A waveguide of width 4 with one bulge

x | 0 | 6 | 8 | 10 | 11 | 13 | 19
ceiling | 4 | 3 | 2 | 3 | 4 | 5 | 4
floor | 0 | 0 | 0 | 0 | 0 | 0 | 0

Two hard walls run straight between these heights, and level beyond them. Bound the eigenvalues λₙ of −∇² below the continuum.

Bounds are rounded outwards (lower ones down, upper ones up). Gaps and percentages come from the printed numbers.

The continuum's edge is π²/16 = 0.6168503. A cross-section of width w costs at least V = π²/w², so the lowest level of −f″ + Vf is a lower bound. Trial states f(x) times the local transverse ground state instead see W = V + (π²(a² + ab + b²)/3 + (a − b)²/4)/w², where a and b are the floor's and ceiling's slopes. So every level of −f″ + Wf is an upper bound (Born–Huang).

x | w | a, b | Ww²
0 to 6 | 4 to 3 | 0, −1/6 | 109π²/108 + 1/144 = 9.968
6 to 8 | 3 to 2 | 0, −1/2 | 13π²/12 + 1/16 = 10.75
8 to 10 | 2 to 3 | 0, 1/2 | 13π²/12 + 1/16 = 10.75
10 to 11 | 3 to 4 | 0, 1 | 4π²/3 + 1/4 = 13.41
11 to 13 | 4 to 5 | 0, 1/2 | 13π²/12 + 1/16 = 10.75
13 to 19 | 5 to 4 | 0, −1/6 | 109π²/108 + 1/144 = 9.968

At the energy edge − κ², the solution that decays on the left starts with f′/f = κ. By Sturm, a level lies lower exactly if f has a node or ends with f′/f < −κ. In unit steps, integrate with each step's least V at κ = 0.32, and with its largest W at κ = 0.19. The integration carries unrounded values.

to x | w there | least V | f′/f | largest W | f′/f
1 | 23/6 | 0.617 | 0.320 | 0.678 | 0.240
2 | 11/3 | 0.672 | 0.360 | 0.741 | 0.320
3 | 7/2 | 0.734 | 0.423 | 0.814 | 0.413
4 | 10/3 | 0.806 | 0.497 | 0.897 | 0.509
5 | 19/6 | 0.888 | 0.575 | 0.994 | 0.603
6 | 3 | 0.984 | 0.656 | 1.108 | 0.695
7 | 5/2 | 1.097 | 0.738 | 1.721 | 1.016
8 | 2 | 1.579 | 0.989 | 2.689 | 1.424
9 | 5/2 | 1.579 | 1.026 | 2.689 | 1.450
10 | 3 | 1.097 | 0.813 | 1.721 | 1.107
11 | 4 | 0.617 | 0.511 | 1.490 | 0.975
12 | 9/2 | 0.487 | 0.319 | 0.672 | 0.546
13 | 5 | 0.395 | 0.146 | 0.531 | 0.319
14 | 29/6 | 0.395 | 0.018 | 0.427 | 0.117
15 | 14/3 | 0.422 | −0.075 | 0.458 | −0.010
16 | 9/2 | 0.453 | −0.149 | 0.492 | −0.102
17 | 13/3 | 0.487 | −0.208 | 0.531 | −0.171
18 | 25/6 | 0.526 | −0.248 | 0.574 | −0.214
19 | 4 | 0.568 | −0.257 | 0.623 | −0.219

The first ends above −0.32 with no node, so no level is below 0.5144. The second ends below −0.19, so λ₁ ≤ 0.5808. These and finer steps give these levels, where with V only the first is a bound:

step | levels with V | with W
1 | 0.5165 | 0.5792
1/4 | 0.5342 | 0.5602
1/32 | 0.5397 | 0.5548

Cutting off a lead 1.5 widths down with a Robin wall of coefficient κ leaves a tail that costs at least its threshold minus κ². So λₙ is at least the smaller of that and the cut region's n-th level, which finite elements bound by Lehmann–Goerisch. The same functions, with tails that decay at the rate κ, give upper bounds. Binding is the edge minus the upper bound.

n | κ | lower | upper | binding/edge | gap/binding
1 | 0.256 | 0.551253 | 0.551255 | 10.6% | 0.0030%

Neumann cuts at x = 0 and 19 leave level 2 at or above 0.7651, so exactly one level lies below the edge. Of the binding energy of λ₁, in steps of 1/32, V gives 118%, and W gives 95%.